Zero-point energy of FSO with the exact kinetic energy

In FSO, let ρ₁ and ρ₂ be the vectors from the central S to F and O, in units of 1.623 and 1.457 Å, and θ the angle between them. Put uᵢ = 1/|ρᵢ|, zᵢ = 1 − uᵢ and d = cos θ + 0.314. With the commonest isotopes and the centre of mass removed, in cm⁻¹,

H = −0.3369∇₁² − 0.4965∇₂² − (0.4474∇₁ + 0.4984∇₂)² + V₁ + V₂ + (0.3369u₁² + 0.4965u₂²)(42200d² + 15600d³) + W,
V₁ = 252000z₁² − 313000z₁³ + 10000000z₁⁶,
V₂ = 502000z₂² − 614000z₂³ + 20000000z₂⁶,
W = 41000z₁z₂ + 46z₁u₁d − 12000z₂u₂d.

The potential was fitted to B3LYP/def2-TZVPP gradients near equilibrium, except for the sixth powers, which were added to keep each Vᵢ above most of its quadratic term. The rounded numbers define H. Bound the lowest of its levels E₀ ≤ E₁ ≤ … with zero angular momentum. All claims are about this model, not about experiment.

Bounds, including any figure marked "at least", are rounded outwards (lower ones down, upper ones up), and the coefficients of inequalities in the safe direction. Gaps and percentages come from the printed bounds.

Three steps lead to a solvable operator below H. The term with the sum of gradients is the central S atom's kinetic energy, which is nonnegative and is dropped. By Sturm's theorem V₁ ≥ 205000z₁² and V₂ ≥ 411000z₂². And completing squares, 41000z₁z₂ ≥ −19000z₁² − 22200z₂², 46z₁u₁d ≥ −0.349z₁² − 4500·0.3369u₁²d² and −12000z₂u₂d ≥ −16200z₂² − 4500·0.4965u₂²d².

At zero angular momentum ψ depends only on the lengths ρᵢ and on c = cos θ, and on ρ₁ρ₂ψ each −∇ᵢ² acts as −∂²/∂ρᵢ² + uᵢ²L², with L² = −∂_c(1 − c²)∂_c. What is left therefore separates, since both bonds see the same angular operator L² + 37700d² + 15600d³. Its lowest levels λ are at least 183.37, 549.74 and 913.77, as found in Legendre polynomials with the potential among high degrees replaced by its minimum.

Each bond is then a Kratzer problem k(−∂²/∂ρ² + λu²) + Dz², with levels D(1 − g/n²) for g = D/k and n = v + ½ + √(g + λ + ¼), v = 0, 1, …. For S–F, k = 0.3369 and D = 205000 − 19000 − 0.349 = 185999.651, so g ≈ 552092 and the lowest has n − √g ≈ 0.623552 and an energy of at least 311.79. For S–O, k = 0.4965 and D = 411000 − 22200 − 16200 = 372600, so g ≈ 750453 and the lowest has n − √g ≈ 0.605975 and an energy of at least 520.72. Adding the two bonds' energies at the same λ, for quanta (v₁, v₂, angular), gives E₀ ≥ 832.51 from (0, 0, 0), E₁ ≥ 1136.93 from (0, 0, 1), E₂ ≥ 1330.89 from (1, 0, 0) and E₃ ≥ 1439.08 from (0, 0, 2) (300 ms).

That bound on E₀ is 341 under the best upper bound below, or 29% of E₀. In the best trial state below (uncertified), the central atom's kinetic energy accounts for 195 of it, the lowered stretching curves for 87 and the cross terms for 45; the other 14 is gained by relaxing the state.

Temple's inequality needs a bound on E₁ above E₀ ≈ 1173.9, and 1136.93 is below it. Call the separable operator H₀. The levels of H₀ + t(H − H₀) rise with t, so a lower bound at one t holds at all larger t, and for H. If at some t a level's Ritz value is under the known bound on the next, Lehmann's method bounds that level and all lower ones from below. Starting from the separable state (1, 0, 0), with 520 functions (29 s):

t | known | Ritz value of the level beneath, at this t | new bounds
0.38 | E₂ ≥ 1330.89 | 1310.4 | E₁ ≥ 1310.4

Now take ρ₁^686.2 exp(−685ρ₁) ρ₂^822.1 exp(−821ρ₂) (1 − cos θ)^98(1 + cos θ)^51 times a polynomial in ρ₁, ρ₂ and cos θ. All integrals are rational multiples of its norm (4.3 s). The Ritz energy ε is an upper bound, and with E₁ ≥ 1310.4 and the variance σ², Temple's lower bound is ε − σ²/(1310.4 − ε), provided that the denominator is positive.

degree | functions | ε | σ² | Temple's bound | gap/E₀
0 | 1 | 1188 | 20310 | 1022 | 14%
2 | 10 | 1175 | 1955 | 1160 | 1.3%
4 | 35 | 1173.96 | 115.7 | 1173.10 | 0.073%
6 | 84 | 1173.923 | 4.640 | 1173.888 | 0.0030%
8 | 165 | 1173.9212 | 0.2039 | 1173.9196 | 0.00014%
10 | 286 | 1173.92111 | 0.01261 | 1173.92101 | 8.5×10⁻⁶%

So 1173.92101 ≤ E₀ ≤ 1173.92111 for FSO. The harmonic frequencies of this H are 1220.26, 743.52 and 393.07, and half their sum, 1178.425, is too high by at least 4.5. The best state has ⟨z₁⟩ = 0.00294, ⟨z₂⟩ = 0.00243 and ⟨d⟩ = −0.0017, uncertified.

Gaps and ratios use the printed bounds unless stated. Intermediate decimals and uncertified values are each rounded from full precision, but the half sum and the gain from relaxing use the printed ones. The final lower bound is the row of degree 10.